Entropy of a five-state model with exclusions on the square lattice

Each site of the infinite square lattice is in one of the states a, b, c, d, e. Nearest neighbours may not form the pairs ae, bb, bc, bd, cc, cd or dd, in either order. All allowed configurations have weight 1. Bound κ = lim Z^(1/N), where Z sums these weights on a rectangle of N sites with free boundaries. The entropy per site is ln κ.

Bounds are rounded outwards (lower ones down, upper ones up), and the gaps between them come from the printed numbers.

Let λₙ and μₙ be the growth factors of Z per row on an open strip and on a cylinder, with rows of n sites. Building Z column by column instead uses a matrix S that is symmetric, because the weights are mirror symmetric. Rayleigh's principle for S, with half of a strip as trial vector, gives κ^(n−m) ≥ λₙ/λₘ for odd m < n, and tr Sⁿ gives κⁿ ≤ μₙ for even n (Calkin–Wilf).

Each growth factor is the top eigenvalue of a transfer matrix T. Rows equivalent under spatial symmetry, exchanging c with d, exchanging b with c or exchanging a with e form one class, as do those joined by a slash, which continue alike. Entry (i, j) sums the weights of all rows of class j that can follow one of class i. Rows that are forbidden, or that nothing can follow, are left out.

Strip of 1, on a, b: T = [1 3; 2 0], so λ₁ = 3.
Strip of 2, on aa, ab: T = [1 6; 1 6], so λ₂ = 7. Closing it changes nothing, so μ₂ = λ₂.
Strip of 3, on aaa, aab, aba, abe, bab/bac: T = [1 6 3 0 9; 1 3 3 3 0; 1 6 0 0 18; 0 6 0 0 18; 1 0 6 6 0] has the characteristic factor x² − 18x + 18, so λ₃ = 9 + 3√7 ≈ 16.937.
Cylinder of 3, on aaa, aab: T = [1 9; 1 6], so μ₃ = (7 + √61)/2 ≈ 7.4051.
Strip of 4, on aaaa, aaab, aaba, aabe, abab/abac, abeb/abec, baab/baac: T = [1 6 6 0 18 0 9; 1 3 6 3 9 9 0; 1 6 3 0 9 9 9; 0 3 0 3 9 9 9; 1 3 3 3 18 18 0; 0 3 3 3 18 18 0; 1 0 6 6 0 0 0] has the characteristic factor x³ − 49x² + 315x − 486, so λ₄ ≈ 41.731.
Cylinder of 4, on aaaa, aaab, abab/abac, abeb/abec: T = [1 12 18 0; 1 9 9 9; 1 6 18 18; 0 6 18 18] has the characteristic factor x³ − 49x² + 378x − 648, so μ₄ ≈ 39.943.

Each eigenvalue lies between a Rayleigh quotient and the largest ratio (Tv)ᵢ/vᵢ of a positive vector (Collatz–Wielandt), and what follows uses those enclosures unrounded, or the exact values. The table takes the best m, and gives the least gap so far in ln κ over the entropy, Δ ≈ 0.918 per site. The time at n = 5 includes finding μ₅.
n | m | κ ≥ | κ ≤ | gap/Δ | time
2 | 1 | 2.3333 | 2.6458 | 14% | <0.01 s
3 | 1 | 2.3760 | – | 12% | <0.01 s
4 | 3 | 2.4638 | 2.5140 | 2.2% | 0.02 s
5 | 3 | 2.4748 | – | 1.7% | 0.06 s
6 | 5 | 2.4962 | 2.5057 | 0.41% | 0.4 s
7 | 5 | 2.4986 | – | 0.31% | 0.5 s
8 | 7 | 2.5031 | 2.5049 | 0.078% | 15 s

Parity matters here: μ₃^(1/3) = 1.949 is below κ. The trial vector may also weight the states a, b, c, d, e along each side of the strip: (1, 30, 30, 30, 1) lifts √(λ₃/λ₁) from 2.3760 to 2.4715, and (1, 30, 30, 30, 1) lifts √(λ₅/λ₃) from 2.4748 to 2.5032.

Altogether 2.5032 ≤ κ ≤ 2.5049, so 0.91756 ≤ ln κ ≤ 0.91825. With activities exp(∓0.1) for state a, μ₈ gives κ ≤ 2.4438 and κ ≤ 2.5757. By convexity, with κ ≥ 2.5032, its share ρ of the sites obeys 0.240 ≤ ρ ≤ 0.286.